Frustrating spins 1 on a polyhedron of 2 triangles, 3 quadrilaterals and 2 pentagons

All 9 sites have spin s = 1. H = Σ J Sᵢ·Sⱼ over 14 bonds:
J = 1 on 1–2, 1–5, 3–4, 4–5, 5–6, 5–9, 6–7, 8–9
J = x on 1–4, 2–3, 2–8, 3–7, 6–9, 7–8
As x rises from 0, bound the first point x* at which the ground state's total spin changes.

Bounds are rounded outwards (lower ones down, upper ones up), and the intercepts and slopes of the states' lines are rounded up. Percentages come from the printed bounds.

Write H = A + xB. For x ≤ 0, Lieb–Mattis applies to the sublattices {1,4,6,9} and {2,3,5,7,8}, of spins 4×1 = 4 and 5×1 = 5, so S = 1. Let E be the lowest energy with S = 1, and F that of the other 9 sectors. Certified diagonalization (0.7 s) gives, at x = 0:
S | multiplets | energy ≥ | slope ⟨B⟩ ≤
0 | 232 | −10.456 | −0.165
1 | 603 | −11.156 | 3.837
2 | 750 | −10.253 | 4.502
3 | 672 | −9.086 | 4.758
4 | 468 | −7.596 | 5.120
The 5 sectors left out have energy ≥ −5.788.

Split B into solvable pieces, with S(…) summing spins:
  S(2,7)·S(3,8) ≥ −2×(2 + 1) = −6
  S₁·S₄ ≥ −1×(1 + 1) = −2; likewise S₆·S₉
So B ≥ −6 − 2×2 = −10. By Weyl, F ≥ −10.456 − 10x while E's state at x = 0 gives E ≤ −11.155 + 3.837x, so x* ≥ 0.699/13.837 ≥ 0.0505.

E and F are concave, so they lie above their chords and below their states' lines ⟨A⟩ + x⟨B⟩. The spin holds while one of E's lines is under F's chords, and has changed once one of F's lines is under E's chords. A coarse scan first finds the spin changed at x = 0.5, so start there.
x = 0.5: E ≥ −11.174 with line −8.829 − 4.687x, and F ≥ −11.598 (S = 0) with line −9.256 − 4.68x.
  −11.155 + 3.837x minus F's chord is −0.699 at 0 and 2.3615 at 0.5, so x* ≥ 0.5×0.699/3.0605 ≥ 0.11.
  −9.256 − 4.68x minus E's chord is 1.9 at 0 and −0.422 at 0.5, so x* ≤ 0.5×1.9/2.322 ≤ 0.41.
x = 0.3: E ≥ −10.487 with line −10.341 − 0.483x, and F ≥ −10.848 (S = 0) with line −10.029 − 2.727x.
  −11.155 + 3.837x minus F's chord is −0.699 at 0 and 0.8441 at 0.3, so x* ≥ 0.3×0.699/1.5431 ≥ 0.135.
  −10.029 − 2.727x minus E's chord is 1.127 at 0 and −0.3601 at 0.3, so x* ≤ 0.3×1.127/1.4871 ≤ 0.228.
x = 0.2: E ≥ −10.567 with line −10.917 + 1.759x, and F ≥ −10.628 (S = 0) with line −10.288 − 1.696x.
  −10.917 + 1.759x minus F's chord is −0.461 at 0 and 0.0628 at 0.2, so x* ≥ 0.2×0.461/0.5238 ≥ 0.176.
  −10.288 − 1.696x minus E's chord is 0.868 at 0 and −0.0602 at 0.2, so x* ≤ 0.2×0.868/0.9282 ≤ 0.188.
x = 0.18: E ≥ −10.6043 with line −10.9744 + 2.0569x, and F ≥ −10.5956 (S = 0) with line −10.3244 − 1.5063x.
  [0, 0.18] is safe: at worst, at 0.18, −10.604 < −10.596.
  −10.9744 + 2.0569x minus F's chord is −0.008558 at 0.18 and 0.06498 at 0.2, so x* ≥ 0.18 + 0.02×0.008558/0.073538 ≥ 0.1823.
  −10.3244 − 1.5063x minus E's chord is 0.008766 at 0.18 and −0.05866 at 0.2, so x* ≤ 0.18 + 0.02×0.008766/0.067426 ≤ 0.1827.

So 0.1823 ≤ x* ≤ 0.1827. The width is 0.22% of the lower end, and Weyl's bound reached 28% of that end. To first order in x, S = 0 would cross at (−10.456 + 11.156)/(3.837 + 0.165) ≈ 0.175. Classical spins start to cant near 0.110. Further diagonalization finds a ground state with S = 0 at x = 0.183, 0.5, 1, 1.5 and 2; S = 1 at x = 3, 5 and 10.